Exactly solvable pieces for the spin-1 Heisenberg model on a bond-depleted square lattice, J = (1/3, 3/4, 1)

Spins 1 sit on an infinite square lattice with 1/8 of its bonds removed. Its 2D cell has four sites (A1, A2, B1, B2), and B1(1,0) is B1 shifted by (1,0) cells. Each cell's seven bonds form three symmetry classes:
class 1, J₁ = 1/3: A1–B1, A1–B1(1,0), A2–B2, A2–B2(−1,0) (making chains)
class 2, J₂ = 3/4: A1–B2, A2–B1 (making dimers)
class 3, J₃ = 1: A1–A2(0,−1) (making dimers)
H = Σ J Sᵢ·Sⱼ counts each bond once, with ħ = 1. Bound the ground-state energy per site, e.

Decimal bounds are rounded outwards (lower ones down, upper ones up). Gaps and percentages come from the printed numbers.

Let cₖ be the mean of ⟨S·S⟩ over class k. The classes have 1, 1/2 and 1/4 bonds per site, so e = (1/3)c₁ + (3/8)c₂ + (1/4)c₃. An operator inequality on a small piece, averaged over its symmetry copies, constrains c₁, c₂ and c₃ in any state. Minimizing e under such constraints gives a lower bound. A piece's sites are numbered as listed, and a sum of spins shares its letter with its quantum number.

Single bonds allow −2 ≤ c₁, c₂, c₃ ≤ 1, so e ≥ −23/12, with the optimum c = (−2, −2, −2).

Stars.
(a) On the two-arm star {A1, B2, A2(0,−1)}, K = S₂+S₃ and T = S₁+K give S₁·K = (1/2)T(T+1) − (1/2)K(K+1) − 1, with minimum −3 at (K, T) = (2, 1) (next −2 at (1, 0), then −1 at (1, 1) and (2, 2)). Its bonds 1–2 (class 2) and 1–3 (class 3) give c₂ + c₃ ≥ −3, which the last optimum's −4 violates.
(b) On the three-arm star {A1, B1, B2, B1(1,0)}, K = S₂+S₃+S₄ and T = S₁+K give S₁·K = (1/2)T(T+1) − (1/2)K(K+1) − 1, with minimum −4 at (K, T) = (3, 2) (next −3 at (2, 1), then −2 at (1, 0)). Its bonds 1–2, 1–4 (class 1) and 1–3 (class 2) give 2c₁ + c₂ ≥ −4, which the last optimum's −6 violates.
(c) The three-arm star {A1, B1, B2, A2(0,−1)} has the levels of (b). Its bonds 1–2 (class 1), 1–3 (class 2) and 1–4 (class 3) give c₁ + c₂ + c₃ ≥ −4, which the last optimum's −6 violates.
By (a), (b) and (c), e = (1/6)(c₂ + c₃) + (1/8)(2c₁ + c₂) + (1/12)(c₁ + c₂ + c₃) ≥ −1/2 − 1/2 − 1/3 = −4/3, now at c = (−1, −2, −1).

Complete multipartite pieces.
(d) On the square {A1, A2, B1, B2} (opposite corners first), K = S₁+S₂, L = S₃+S₄ and T = K+L give K·L = (1/2)T(T+1) − (1/2)L(L+1) − (1/2)K(K+1), with minimum −6 at (K, L, T) = (2, 2, 0) (next −5 at (2, 2, 1)). Its bonds 1–3, 2–4 (class 1) and 1–4, 2–3 (class 2) give 2c₁ + 2c₂ ≥ −6, which the last optimum's −6 just meets.
They gain nothing, as c = (−1, −2, −1) still satisfies the one inequality kept for these pieces.

Trial states give upper bounds.
Put B1 and B2 down and A1 and A2 up, reversing with each step along the second axis. Then 4 of 4, 2 of 2 and 1 of 1 bonds are antiparallel, so c = (−1, −1, −1) and e ≤ −23/24 < −0.9583.
On each antiparallel bond of class 2 or 3, with i up and j down, now apply exp(−2iθ SˣᵢSʸⱼ), and write s = sin θ, u = cos θ. These gates commute, and a partner of spin S shortens a site's mean spin by u^(2S). Summing 2S over a site's partners gives m = 4 (A1, A2) and 2 (B1, B2). With g = uᵐ⁻¹, a gated bond's ⟨S·S⟩ is multiplied by gᵢgⱼ + s(gᵢ + gⱼ), and any other's by u^(2S) for each partner that its ends don't share:
  c₁ = −u⁶
  c₂ = −u⁴ − su − su³
  c₃ = −u⁶ − 2su³
At s = 0.22, c ≈ (−0.8617, −1.3244, −1.2702) and e ≤ −1.1014.

Each row keeps the pieces above it, except in the last column. Gaps run from the exact fractions above to the −1.1014 of the gated state, relative to its magnitude.
pieces added | inequalities kept for these pieces (the strongest for each left side) | e ≥ | gap | e ≥ from these and single bonds
single bonds | 6 | −1.9167 | 74% | −1.9167
stars | 8 | −1.3334 | 21% | −1.3334
complete multipartite pieces | 1 | −1.3334 | 21% | −1.5834
The last column also rests on:
  for complete multipartite pieces, e = (1/24)c₂ + (1/4)c₃ + (1/6)(2c₁ + 2c₂) ≥ −1/12 − 1/2 − 1 = −19/12
Of the inequalities kept in all rows together, five aren't printed above, as no bound in the table needs them.

So −1.3334 ≤ e ≤ −1.1014. The gated state leaves slack 0.4054 in (a), 0.9522 in (b) and 0.5437 in (c). Multiplied by 1/6, 1/8 and 1/12, that is 29%, 51% and 20% of the gap of 0.2320. With e ≤ −1.1014, the inequalities above force c₁ ≤ −0.304; c₂ ≤ 0.175; c₃ ≤ −0.072.

Varying J₁ alone also uses:
  2c₁ ≥ −3, from equal weights on the two-arm star {A1, B1, B1(1,0)}
  2c₁ + c₂ + c₃ ≥ −5, from equal weights on the four-arm star {A1, B1, B2, A2(0,−1), B1(1,0)}
The bound is then a broken line:
J₁ | optimal c | e ≥
0 to 3/4 | (−1, −2, −1) | −1 − J₁
3/4 to 2 | (−3/2, −1, −1) | −5/8 − (3/2)J₁